A band-filling lower bound for the Kondo lattice model on the square lattice with flux π at n = 1/4

Spin-½ electrons move on an infinite two-dimensional lattice with sites A and B in each cell. Each site i also has a localized spin ½, labelled i′. Each cell's bonds, with the far end's cell offset in brackets, are of two types:
  α: A–B, B–A(1,0), with t = 1
  β: A–A(0,1), with t = 1; B–B(0,1), with t = −1
Each site has four bonds.

  H = −Σ_bonds t T_ij + Σ_sites J_K S_i·S_i′,

with T_ij = Σ_σ (c†_iσ c_jσ + h.c.), n_i = n_i↑ + n_i↓ and S_i the spin at i. Here J_K = 6. There are n = 1/4 electrons per site, or 1/2 per cell, and e is the ground-state energy per site. How well does Pauli's principle for composite fermions bound e?

Bounds are rounded outwards (lower ones down, upper ones up). Gaps and percentages come from the printed numbers.

All sites are equivalent, so a ground state averaged over lattice symmetries and spin rotations has ⟨n_iσ⟩ = 1/8. Let F_i = (S_i′·σ)c_i, with σ the Pauli matrices, and y = S_i·S_i′. Summed over spin, c†F = 2y and F†F = (3/4)n_i − 2y. The mean anticommutators are 1 for c and 3/4 − 2⟨y⟩ for F, with no cross term, and ⟨y⟩ ≥ −3/16 makes the latter at most 9/8. For any μ and λ, H − (μ − 3λ/4)N is a quadratic form in (c, F), and each level ε of the hopping matrix gives it the block [[ε − μ, 1.5 + λ/2], [1.5 + λ/2, λ]]. Since 0 ≤ A†A ≤ {A, A†} for any sum A of these operators, the matching block of occupations lies between 0 and diag(1, 9/8). Its least energy f is the sum of the negative eigenvalues of that diagonal matrix times the form's block. They solve E² − τE + D = 0, with τ the product's trace and D its determinant. With both spins,
  e ≥ 0.25μ − 0.1875λ + 2 avg f(ε),
where avg is the mean over the levels.

At wave vector k the levels solve ε² − 4 − 2 cos k₁ − 2 cos 2k₂ = 0. Let w sum the products of t over the walks of j steps from A to each site. By j:
    1: 1 on B(−1,0), A(0,−1), B, A(0,1). Σw² = 4.
    2: 4 on A; 1 on A(−1,0), A(0,−2), A(0,2), A(1,0). Σw² = 20.
    3: 5 on B(−1,0), A(0,−1), B, A(0,1); 1 on B(−2,0), B(−1,−2), A(−1,−1), A(−1,1), B(−1,2), A(0,−3), B(0,−2), B(0,2), A(0,3), A(1,−1), B(1,0), A(1,1). Σw² = 112.
    4: 20 on A; 8 on A(−1,0), A(0,−2), A(0,2), A(1,0); 2 on A(−1,−2), A(−1,2), A(1,−2), A(1,2); 1 on A(−2,0), A(0,−4), A(0,4), A(2,0). Σw² = 676.
    5: 28 on 4 sites; 10 on 8 sites; 9 on 4 sites; 2 on 8 sites; 1 on 12 sites. Σw² = 4304.
    6: 112 on A; 57 on 4 sites; 24 on 4 sites; 12 on 4 sites; 3 on 8 sites; 1 on 4 sites. Σw² = 28496.
The moment M_j = avg ε^j is (−1)^j w at the start, and M_2j = Σw². So M_2 = 4, M_4 = 20, M_6 = 112 and M_8 = 676, and odd ones vanish.

A site's |t| add up to 4, so x = ε/4 lies in [−1, 1], and any polynomial p(x) ≤ f there gives a bound. It suffices that p ≤ 0, p ≤ τ and p² − τp + D ≥ 0, which exact root isolation confirms. The mean of x^j is M_j/4^j.
  μ = −4.6, λ = 0.7: τ = ε + 5.3875, D = 0.7875ε − 729/3200, p = −0.769x² + 0.439x − 0.063, and −41/32 + 2(−0.063 − 0.769 × 0.25) gives e ≥ −1.7918.
  μ = −5.2, λ = 1.2: τ = ε + 6.55, D = 1.35ε + 2.05875, p = −0.752x⁴ + 0.708x³ − 0.1x² − 0.031x − 0.002, and −1.525 + 2(−0.002 − 0.1 × 0.25 − 0.752 × 0.078125) gives e ≥ −1.6965.
For the last, with each entry rounded from its exact value:
ε | τ | D | roots | f | p
−4 | 2.550 | −3.341 | −0.954, 3.504 | −0.954 | −1.531
−3 | 3.550 | −1.991 | −0.493, 4.043 | −0.493 | −0.572
−2 | 4.550 | −0.641 | −0.137, 4.687 | −0.137 | −0.147
−1 | 5.550 | 0.709 | 0.131, 5.419 | 0 | −0.015
0 | 6.550 | 2.059 | 0.331, 6.219 | 0 | −0.002
1 | 7.550 | 3.409 | 0.482, 7.068 | 0 | −0.008
2 | 8.550 | 4.759 | 0.598, 7.952 | 0 | −0.001
3 | 9.550 | 6.109 | 0.689, 8.861 | 0 | −0.021
4 | 10.550 | 7.459 | 0.762, 9.788 | 0 | −0.177

Upper bounds come from trial states. Uncorrelated sites, filled at random so as to minimize just the on-site terms, have energy −1.125. A Fermi sea among frozen local spins (a net spin of 0.38 per site) gives e ≤ −0.9645. Separate strips holding 3/4 of the bonds, in matrix-product states of bond dimension 120, give e ≤ −1.4723. A gap is the distance from a lower bound to −1.4723, relative to the energy −1.125 + 1.4723 = 0.3473 gained over the uncorrelated sites.

Higher degrees use longer walks:
highest degree allowed | μ | λ | lower bound | gap | seconds
2 | −4.6 | 0.7 | −1.7918 | 92% | 0.2
4 | −5.2 | 1.2 | −1.6965 | 65% | 0.1
6 | −5.2 | 1.2 | −1.6963 | 64% | 0.2
8 | −5.14 | 1.19 | −1.6847 | 61% | 0.2
12 | −5.19 | 1.23 | −1.6795 | 60% | 0.3
16 | −5.19 | 1.24 | −1.6776 | 59% | 0.5
24 | −5.2 | 1.25 | −1.6764 | 59% | 1

Bounding the two parts of H separately gives −0.6466 for the free band (at degree 24) and −1.125 for the on-site term, or −1.7716 together, a gap of 86%. The table's last row closes 32% of that. With λ = 0, which leaves out the identity for F†F, degree 24 gives −2.2691 in place of −1.6764.

Anderson's bound instead spreads one cell of H − μN over equivalent terms of an operator h on the sites A00 B00 A01 B01, numbered from 1, and takes its lowest level over all particle numbers. Symmetries may change signs of c, so within a type a hopping on a bond of opposite t counts with a minus sign. Sites are named by position, so B10 is site B of cell (1,0). The best weights, at μ = −6.18, round to
  h = −2(T_12 + T_34)/2 − T_13 + T_24 + 6(S_1·S_1′ + S_3·S_3′)/2 + 6(S_2·S_2′ + S_4·S_4′)/2 + 6.18(n_1 + n_3)/2 + 6.18(n_2 + n_4)/2.
With 0, 1, 2, … electrons the lowest levels are about 0.00, −0.334, −0.334, 0.94, 2.42, 7.12, 12.03, 18.21, 24.72. The proved minimum gives e ≥ [−0.3339 − 6.18 × 0.5]/2 ≥ −1.7120. A separate certificate, not shown, has less rounded coefficients, and its own minimum over all particle numbers gives −1.7118.
Below, n varies, and new upper bounds are from mean-field states or uncorrelated sites.
n | separate parts | degree 24 | cluster | upper bound
1/4 | −1.7716 | −1.6764 | −1.7118 | −1.4723
1/2 | −3.4383 | −3.0091 | −3.2570 | −2.2500
3/4 | −5.0193 | −4.0162 | −4.1658 | −3.3750
1 | −6.4170 | −4.8388 | −4.9703 | −4.5000
The cluster never beats the degree-24 bound here.

Result: −1.6764 ≤ e ≤ −1.4723, a gap of 59%. The lower bound comes from band filling at degree 24, by a separate certificate that is not shown.